Delsarte–Yudin and Cohn–Woo three-point bounds for 49 particles on the sphere S⁶ with the Coulomb repulsion 1/r

N = 49 classical particles lie on the unit sphere in ℝ⁷, and r is the chord between two. The energy E sums 1/r over all 1176 pairs, and E₀ is its minimum.

Bounds are rounded outwards (lower ones down, upper ones up). The percentages that pairs and triples leave or close come from the printed bounds, and shares of the slack are rounded so that they add up.

With t = x·y = 1 − r²/2, a pair has f(t) = 1/(2 − 2t)^(1/2). The zonal polynomials of S⁶ are P₁ = t, P₂ = (7t² − 1)/6, P₃ = (3t³ − t)/2, P₄ = (33t⁴ − 18t² + 1)/16, P₅ = (143t⁵ − 110t³ + 15t)/48, … By the addition theorem, each structure factor S_k = 1 + (2/49) Σ_pairs P_k(t) is a sum of squares. For h = Σ c_k P_k,
E = 1200.5 c₀ − 24.5 h(1) + Σ_pairs (f − h) + 24.5 Σ_(k≥1) c_k S_k,
so E₀ ≥ 1200.5 c₀ − 24.5 h(1) if h ≤ f and c₁, c₂, … ≥ 0.

Where should h touch f? The uniform moments are ⟨t^j⟩ = 0, 1/7, 0, 1/21, 0, … If S₁ to S_m vanished, a particle's 48 partners would have Σ t^j = 49⟨t^j⟩ − 1 = −1, 6, −1, 4/3, −1, … up to j = m. Rule m, the Gauss or Radau quadrature for these sums, puts w partners at each root t of a polynomial. As f's derivatives are nonnegative, its Hermite interpolant there is an h ≤ f. Each has c_k ≥ 0, and proves E₀ ≥ 24.5 Σ w f. The last column is the rule's own 1 + Σ w P_(m+1)(t), which no real configuration can make negative. All entries are calculated from the unrounded t and w.
m | polynomial | t (w) | f(t) | lower bound | S_(m+1)
1 | 48t + 1 | −0.021 (48) | 0.6999 | 823.0 | −7.0
2 | (t + 1)(47t − 5) | −1 (5.52), 0.106 (42.48) | 0.5000, 0.7480 | 846.1 | −6.7
3 | 41t² + 6t − 5 | −0.430 (20.48), 0.284 (27.52) | 0.5913, 0.8354 | 859.99 | −0.94
4 | (t + 1)(45t² + 2t − 5) | −1 (0.74), −0.356 (22.45), 0.312 (24.81) | 0.5000, 0.6072, 0.8524 | 861.155 | 0.62
At m = 5, 6t³ + 9t² − 1 has a root outside (−1, 1). Rule 4 has S₆ = 3.3, S₇ = −0.016, S₈ = 0.83, S₉ = 0.41, S₁₀ = 2.0. Imposing S_k ≥ 0 up to k = 18 gives 861.156.

For an explicit h of degree 4, round the nodes to −1, −0.4, −0.4, 0.3, 0.3 (doubled where h is tangent). Calculated unrounded and shown to 6 decimals, f's divided differences are
order 0: 0.5, 0.597614, 0.597614, 0.845154, 0.845154
order 1: 0.162691, 0.213434, 0.353629, 0.603682
order 2: 0.084572, 0.200278, 0.357219
order 3: 0.089005, 0.224201
order 4: 0.103997
h = 0.5 + 0.162691(t + 1) + 0.084572(t + 1)(t + 0.4) + 0.089005(t + 1)(t + 0.4)² + 0.103997(t + 1)(t + 0.4)²(t − 0.3)
= 0.705768 + 0.353224t + 0.288459t² + 0.245t³ + 0.103997t⁴
= 0.751929 + 0.434891 P₁ + 0.295873 P₂ + 0.163333 P₃ + 0.050423 P₄.
Here f − h = (t + 1)(t + 0.4)²(t − 0.3)² f⁽⁵⁾(ξ)/120 ≥ 0, h(1) = 1.696449 and E₀ ≥ 861.12.

Could real particles follow rule 4? Call its shells A, B, C. The polynomials ℓ_a = Σ ℓ_ak P_k that are 1 on shell a and 0 on the others are 0.0376 + 0.0526 P₁ + 1.015 P₂, 0.3929 − 1.6 P₁ − 1.9929 P₂, 0.5695 + 1.5474 P₁ + 0.9779 P₂. Sums of their products would be uniform averages, so a pair in shell c, at t, would carry 49 Σ ℓ_ak ℓ_bk P_k(t)/n_k − ℓ_a(1)δ_bc − ℓ_b(1)δ_ac triangles with the other sides a and b, where n_k = 1, 7, 27 counts harmonics. The table uses the unrounded t and ℓ, and takes each triangle on one of its sides.
ab on c | Gram determinant | count
AA on A | −4 | −0.291
AB on A | −1.84 | 0.842
AC on A | −0.474 | −0.814
BB on A | −0.508 | −3.147
BC on A | −0.002 | 24.758
CC on A | −0.389 | 0.866
BB on B | 0.529 | 7.447
BC on B | 0.728 | 14.11
CC on B | 0.609 | 9.887
CC on C | 0.769 | 14.836
The count is negative for AA on A, AC on A and BB on A. The count is positive, although a negative determinant forbids the triangle, for AB on A, BC on A and CC on A.

For three distinct particles x, y, z let u = x·y, v = x·z, p = y·z − uv and q = (1 − u²)(1 − v²). The zonal polynomials of the azimuths about x become Q₀ = 1, Q₁ = p, Q₂ = (6p² − q)/5, Q₃ = (8p³ − 3pq)/5, Q₄ = (80p⁴ − 48p²q + 3q²)/35, Q₅ = (24p⁵ − 20p³q + 3pq²)/7, … Averaged over triples, M_k[i, j] = 47⟨u^i v^j Q_k⟩ + ⟨u^(i+j) (1 − u²)^k⟩ is positive semidefinite, by the same addition theorem, and the Gram determinant requires q ≥ p². A semidefinite program adds this up to total degree D, and interval arithmetic verifies its bound.
D | moments | nearest shells t (w) with w > 0.06, uncertified | lower bound | seconds
8 | 40 | −1 (0.5), −0.91 (0.4), −0.35 (22.4), 0.31 (24.7) | 861.221 | 0.5
10 | 66 | −1 (0.5), −0.86 (0.5), −0.36 (19.9), −0.22 (2.7), 0.31 (24.4) | 861.292 | 1.8
12 | 101 | …, −0.78 (0.2), −0.56 (2.3), −0.32 (20.4), 0.15 (1.1), 0.32 (23.3) | 861.330 | 5.0
14 | 146 | …, −0.61 (1.6), −0.34 (20.3), −0.15 (1), 0.16 (1.8), 0.32 (22.7) | 861.359 | 7.5
16 | 203 | …, −0.44 (1.6), −0.32 (19.7), 0.11 (0.3), 0.23 (3.7), 0.33 (20.5) | 861.363 | 23

The best of 1000 numerical descents has, numerically, 14 kinds of site, with t from −0.993 to 0.424. Its verified energy gives 861.363 ≤ E₀ ≤ 861.621. Random positions average 896.00, so the correlation energy (the amount that the upper bound saves) is 34.38. Pairs alone leave 1.4% of the correlation energy. Triples close 14.0% of that at D = 8, 29.2% at D = 10, 37.4% at D = 12, 43.7% at D = 14 and 44.5% at D = 16, leaving 0.75%.

At D = 10 the gain over pairs (uncertified) falls to 86% without M₀, 17% without M₁, 42% without M₂ and 30% without M₃. It stays above 95% without any one of q ≥ p², M₄ and M₅. At D = 16, S₁ to S₈ are 0, 0.00051, 0, 0.056, 0.71, 3.0, 0.30, 0.78 in the relaxed optimum (where 0 means under 10⁻⁴) and 3.9×10⁻⁶, 0.0018, 0.014, 0.15, 0.61, 3.0, 0.31, 0.77 in the trial. On the trial, the certificate's slack comes from M₃ (32%), penalized triangles (26%), M₂ (16%), M₁ (11%), M₀ (8%), M₄ (7%) and smaller terms (under 1%). No pair's slack can exceed the gap, so interval bounds on it show that a ground state has every r ≥ 0.33.